Rydberg blockade on a 22-site patch of the square lattice, at detuning Δ = 0

22 atoms sit on a square grid of spacing 1 (dots are empty):
  .  1  2  3  .
  .  4  5  6  7
  8  9 10 11 12
 13 14 15 16 17
  . 18 19 20  .
  . 21 22  .  .
A radius of 1.2 blockades 33 pairs. No such pair may be doubly excited. In units of half the Rabi frequency, H = −Σ σˣᵢ − Δk on the allowed configurations, where k counts excited atoms and Δ = 0. Bound the lowest energy E₀.

Bounds, including those on Hψ/ψ, ⟨k⟩ and the cliques' levels, are rounded outwards (lower ones down, upper ones up). Widths come from the printed bounds.

Keeping the blockade only inside the cliques {1,2}, {3,6}, {4,9}, {5,10}, {7}, {8,13}, {11,12}, {14,15}, {16,20}, {17}, {18,19}, {21,22} enlarges the space, which can only lower the energy. Each clique is then a superatom whose drive grows as √size, with lowest level −√2 > −1.415 and −√1 = −1, so E₀ ≥ −10×1.415 − 2×1 = −16.15.

Off-diagonal elements are ≤ 0, so E₀ ≥ min Hψ/ψ for any ψ > 0 (Barta). The N(k) configurations with k excitations leave at most F(k) atoms free to be excited. Take ψ = 0.74ᵏ. Then Hψ/ψ (last column) is lowest for an excited set that leaves the most free:
k | N | such a set | its free atoms | F | −k/0.74 − 0.74F ≥
0 | 1 | {} | {1…22} | 22 | −16.28
1 | 22 | {1} | {3,5…22} | 19 | −15.42
2 | 198 | {1,3} | {5,7…22} | 17 | −15.29
3 | 955 | {1,3,5} | {7,8,9,11…22} | 15 | −15.16
4 | 2722 | {1,3,5,7} | {8,9,11,13…22} | 13 | −15.03
5 | 4784 | {1,3,5,7,11} | {8,9,13,14,15,17…22} | 11 | −14.9
6 | 5277 | {1,3,5,7,11,17} | {8,9,13,14,15,18…22} | 10 | −15.51
7 | 3674 | {1,3,5,7,11,17,20} | {8,9,13,14,15,18,21,22} | 8 | −15.38
8 | 1627 | {1,3,5,7,9,11,13,17} | {15,18…22} | 6 | −15.26
9 | 475 | {1,3,5,7,9,11,13,15,17} | {18,20,21,22} | 4 | −15.13
10 | 98 | {1,3,5,7,9,11,13,15,17,20} | {18,21,22} | 3 | −15.74
11 | 14 | {1,3,5,7,9,11,13,15,17,18,20} | {22} | 1 | −15.61
12 | 1 | {1,3,5,7,9,11,13,15,17,18,20,22} | {} | 0 | −16.22
So this ψ gives E₀ ≥ −16.28. From above, ψ = 0.65ᵏ weights the rows by N×0.4225ᵏ, mostly k = 1 (3.0%), k = 2 (11.4%), k = 3 (23.3%), k = 4 (28.0%), k = 5 (20.8%), k = 6 (9.7%) and k = 7 (2.9%). The unrounded weights give ⟨k⟩ ≥ 3.948, so E₀ ≤ −(2/0.65)⟨k⟩ ≤ −12.14.

Now let ψ be any function of k. Barta gives E₀ ≥ −15.22 if every ratio r(k) = ψ(k+1)/ψ(k) has F(k)r(k) ≤ 15.22 − k/r(k−1). Rounding each down:
  r(0) = 15.22/22 → 0.6918
  r(1) = (15.22 − 1/0.6918)/19 → 0.7249
  r(2) = (15.22 − 2/0.7249)/17 → 0.7329
  r(3) = (15.22 − 3/0.7329)/15 → 0.7417
  r(4) = (15.22 − 4/0.7417)/13 → 0.7559
  r(5) = (15.22 − 5/0.7559)/11 → 0.7823
  r(6) = (15.22 − 6/0.7823)/10 → 0.755
  r(7) = (15.22 − 7/0.755)/8 → 0.7435
  r(8) = (15.22 − 8/0.7435)/6 → 0.7433
  r(9) = (15.22 − 9/0.7433)/4 → 0.7779
  r(10) = (15.22 − 10/0.7779)/3 → 0.7882
  r(11) = (15.22 − 11/0.7882)/1 → 1.2641
and finally 15.22 − 12/1.2641 ≈ 5.7 ≥ 0. This is a tridiagonal eigenproblem with squared off-diagonals (k+1)F(k) = 22, 38, 51, 60, 65, 66, 70, 64, 54, 40, 33, 12. Rayleigh's upper bound replaces F(k) by its mean (k+1)N(k+1)/N(k), giving 22, 2²×198/22 ≈ 36.0, 3²×955/198 ≈ 43.4, 4²×2722/955 ≈ 45.6, 5²×4784/2722 ≈ 43.9, 6²×5277/4784 ≈ 39.7, 7²×3674/5277 ≈ 34.1, 8²×1627/3674 ≈ 28.3, 9²×475/1627 ≈ 23.6, 10²×98/475 ≈ 20.6, 11²×14/98 ≈ 17.3, 12²×1/14 ≈ 10.3.

Barta's and Rayleigh's bounds, each optimized separately, with parameters counted after symmetry and widths relative to the 12.6636 that driving provably gains:
  ψ(k), from the two tridiagonal eigenvalues (12 parameters): [−15.2190, −12.1807], 24%
  a factor per excited atom (22 parameters, 0.1 s): [−15.6205, −12.6073], 24%
  × a function of k (33 parameters, 0.8 s): [−14.6317, −12.6166], 16%
  × a factor per free atom (55 parameters, 4 s): [−13.0229, −12.6574], 2.9%
  × pair factors at distance 2 in the blockade graph (97 parameters, 30 s): [−12.8874, −12.6585], 1.8%
  eigenvector (all 19,848 configurations, 0.1 s): [−12.6637, −12.6636]

Elsewhere ψ(k) gives [−4.81, −4.58] at Δ = −4, [−30.66, −27.94] at Δ = 2 and [−240.61, −240.51] at Δ = 20. For large Δ the ends approach −12Δ − 12/Δ and −12Δ − 10.3/Δ.